Frustrating spins 3/2 on a 7-site fragment of the face-centred cubic lattice

All 7 sites have spin s = 3/2. H = Σ J Sᵢ·Sⱼ over 10 bonds:
J = 1 on 1–2, 1–5, 2–3, 2–4, 2–6, 3–7, 4–7, 6–7
J = x on 2–7, 4–6
As x rises from 0, bound the first point x* at which the ground state's total spin changes.

Bounds are rounded outwards (lower ones down, upper ones up), and the intercepts and slopes of the states' lines are rounded up. Percentages come from the printed bounds.

Write H = A + xB. For x ≤ 0, Lieb–Mattis applies to the sublattices {1,3,4,6} and {2,5,7}, of spins 4×3/2 = 6 and 3×3/2 = 9/2, so S = 3/2. Let E be the lowest energy with S = 3/2, and F that of the other 10 sectors. Certified diagonalization (0.1 s) gives, at x = 0:
S | multiplets | energy ≥ | slope ⟨B⟩ ≤
1/2 | 210 | −19.239 | 4.441
3/2 | 364 | −21.769 | 4.447
5/2 | 426 | −20.930 | 4.432
7/2 | 400 | −19.378 | 4.423
9/2 | 315 | −16.905 | 4.439
The 6 sectors left out have energy ≥ −13.520.

Split B into solvable pieces:
  S₂·S₇ ≥ −(3/2)×(3/2 + 1) = −3.75
  S₄·S₆ ≥ −(3/2)×(3/2 + 1) = −3.75
So B ≥ −3.75 − 3.75 = −7.5. By Weyl, F ≥ −20.93 − 7.5x while E's state at x = 0 gives E ≤ −21.768 + 4.447x, so x* ≥ 0.838/11.947 ≥ 0.0701.

E and F are concave, so they lie above their chords and below their states' lines ⟨A⟩ + x⟨B⟩. The spin holds while one of E's lines is under F's chords, and has changed once one of F's lines is under E's chords. A coarse scan first finds the spin changed at x = 1, so start there.
x = 1: E ≥ −17.353 with line −21.72 + 4.368x, and F ≥ −17.399 (S = 1/2) with line −18.694 + 1.297x.
  −21.72 + 4.368x minus F's chord is −0.79 at 0 and 0.047 at 1, so x* ≥ 1×0.79/0.837 ≥ 0.943.
  −18.694 + 1.297x minus E's chord is 3.075 at 0 and −0.044 at 1, so x* ≤ 1×3.075/3.119 ≤ 0.986.
x = 0.96: E ≥ −17.528 with line −21.726 + 4.374x, and F ≥ −17.451 (S = 1/2) with line −18.705 + 1.308x.
  [0, 0.96] is safe: at worst, at 0.96, −17.526 < −17.451.
  −21.726 + 4.374x minus F's chord is −0.07596 at 0.96 and 0.047 at 1, so x* ≥ 0.96 + 0.04×0.07596/0.12296 ≥ 0.9847.
  −18.705 + 1.308x minus E's chord is 0.07868 at 0.96 and −0.044 at 1, so x* ≤ 0.96 + 0.04×0.07868/0.12268 ≤ 0.9857.

So 0.9847 ≤ x* ≤ 0.9857. The width is 0.10% of the lower end, and Weyl's bound reached 7.1% of that end. Classical spins start to cant near 1.00. Further diagonalization finds a ground state with S = 1/2 at x = 0.988, 1, 1.5 and 2; S = 3/2 at x = 3, 5 and 10.